Lower bounds from spin-reflection positivity for an acyclic C₁₁H₁₃ radical in the Hubbard model

The molecule is C₁₁H₁₃, with the SMILES [CH2]C(=C)C=CC(C=C)=CC=C. Its 11 carbons, numbered in that order, have one π orbital each, and the 10 bonds are 1–2–3, 4–5–6–7–8, 9–10–11, 2–4 and 6–9. The Hamiltonian is H = −t Σ hᵢⱼ + U Σ nᵢ↑nᵢ↓, where hᵢⱼ = Σσ (c†ᵢσ cⱼσ + h.c.) hops along a bond. Here t = 1 and U = 8, so energies are in units of t.

E(M) is the lowest energy of this finite lattice model with 11 π electrons and Sᶻ = M, that is, with total spin at least M. We certify these energies and the spin gap.

Bounds are rounded outwards (lower ones down, upper ones up), unless marked ≈. Differences and percentages come from the printed numbers.

Atoms 1, 3, 4, 6, 8 and 10 form one sublattice, against five in the other, and we start from half the difference, M = 1/2. Exchange particles and holes for the down spins, with a sign on one sublattice. A state becomes a 462×462 matrix W, indexed by the occupations a of six up electrons and b of six down holes. H acts as L(W) = TW + WT + D∘W, where T is the spinless hopping, ∘ multiplies entries, and D(a, b) = 48 − 8a·b. The cross term is minus a Gram matrix.

Replacing a Hermitian W by |W| can't raise that term and changes no other, so some lowest state has W₀ ⪰ 0 (Lieb). If W ≻ 0 and L(W) ⪰ eW, then E(1/2) tr(W₀W) = tr(W₀L(W)) ≥ e tr(W₀W). This matrix form of Barta's bound needs only 462×462 factorizations for 213,444 amplitudes. The Hückel levels are ±2.091, ±1.756, ±1.291, ±0.871, ±0.342 and 0. W = 1 has L(W) = 2T, so the lowest six give e ≈ 2×(−6.351) = −12.702. The best determinant found gives −2.45695 and a converged Lanczos vector −3.29682. Errors below are measured from the latter, as shares of the correlation energy between the two, 0.83987.

The matrix exp(−βT) is a projected spin-density-wave state, and multiplying its entries by exp(−gD), a Gutzwiller factor, keeps it positive. With tr W² = 1 and δ = 10⁻⁷ added to the diagonal, the largest e and the Rayleigh quotient bracket E(1/2) (a dash is below −100):

β | g = 0 | g = 0.05 | g = 0.1 | g = 0.2 | g = 0.3
0.1 | [−8.3, −1.7] | [−9.6, −1.2] | [−10.6, −0.8] | [−11.7, −0.4] | [−12.3, −0.1]
0.2 | [−5.0, −2.54] | [−7.0, −2.1] | [−8.7, −1.6] | [−10.8, −0.8] | [−11.8, −0.3]
0.3 | [−11.7, −2.59] | [−5.0, −2.59] | [−7.0, −2.1] | [−9.9, −1.1] | [−11.4, −0.5]
0.5 | [−46, −1.2] | [−10.9, −2.67] | [−4.5, −2.75] | [−8.3, −1.7] | [−10.6, −0.8]
1 | [–, 3.1] | [−35, −0.8] | [−10.0, −2.69] | [−6.2, −2.55] | [−9.2, −1.4]
2 | [–, 6.6] | [−57, 1.6] | [−21, −1.5] | [−8.3, −2.78] | [−8.8, −1.7]

The best lower bound here, at β = 0.5 and g = 0.1, errs by 143%, and the best upper bound, at β = 2 and g = 0.2, by 62%. Lanczos vectors grown from W = 1 needn't be positive, so δ is tuned for their lower bounds.

steps | least eigenvalue of W | δ | E(1/2) ≥ | error | E(1/2) ≤ | error
4 | 5×10⁻⁴ | 0.03 | −4.98 | 200% | −2.714 | 69%
8 | −0.02 | 0.1 | −6.62 | 396% | −3.112 | 22%
12 | −0.009 | 0.03 | −7.79 | 535% | −3.217 | 9.5%
16 | −0.007 | 0.1 | −8.21 | 585% | −3.259 | 4.5%
24 | −0.004 | 0.01 | −7.64 | 517% | −3.2877 | 1.1%
32 | −0.001 | 0.003 | −7.10 | 453% | −3.2958 | 0.12%
48 | −10⁻⁴ | 0.001 | −6.42 | 372% | −3.29679 | 0.0036%

After 165 Lanczos steps, W's eigenvalues begin 0.469, 0.333, 0.255, 0.240 and 0.206. With δ = 10⁻¹⁰ it proves −3.29684 ≤ E(1/2) ≤ −3.29682, in 5.0 s. Other sectors go the same way.

M | size of W | free electrons | E(M) ≥ | E(M) ≤ | E(M) − E(M − 1)
1/2 | 462 | −12.702 | −3.2969 | −3.2968 | –
3/2 | 330 | −12.018 | −3.1271 | −3.1270 | [0.1697, 0.1699]
5/2 | 165 | −10.276 | −2.6902 | −2.6901 | [0.4368, 0.4370]
7/2 | 55 | −7.694 | −2.0249 | −2.0248 | [0.6652, 0.6654]
9/2 | 11 | −4.182 | −1.0640 | −1.0639 | [0.9608, 0.9610]
11/2 | 1 | 0.000 | 0.0000 | 0.0000 | [1.0639, 1.0640]

So the ground state is a doublet, and the lowest state of higher spin is 0.1697 to 0.1699 above it, against 0.684 for free electrons.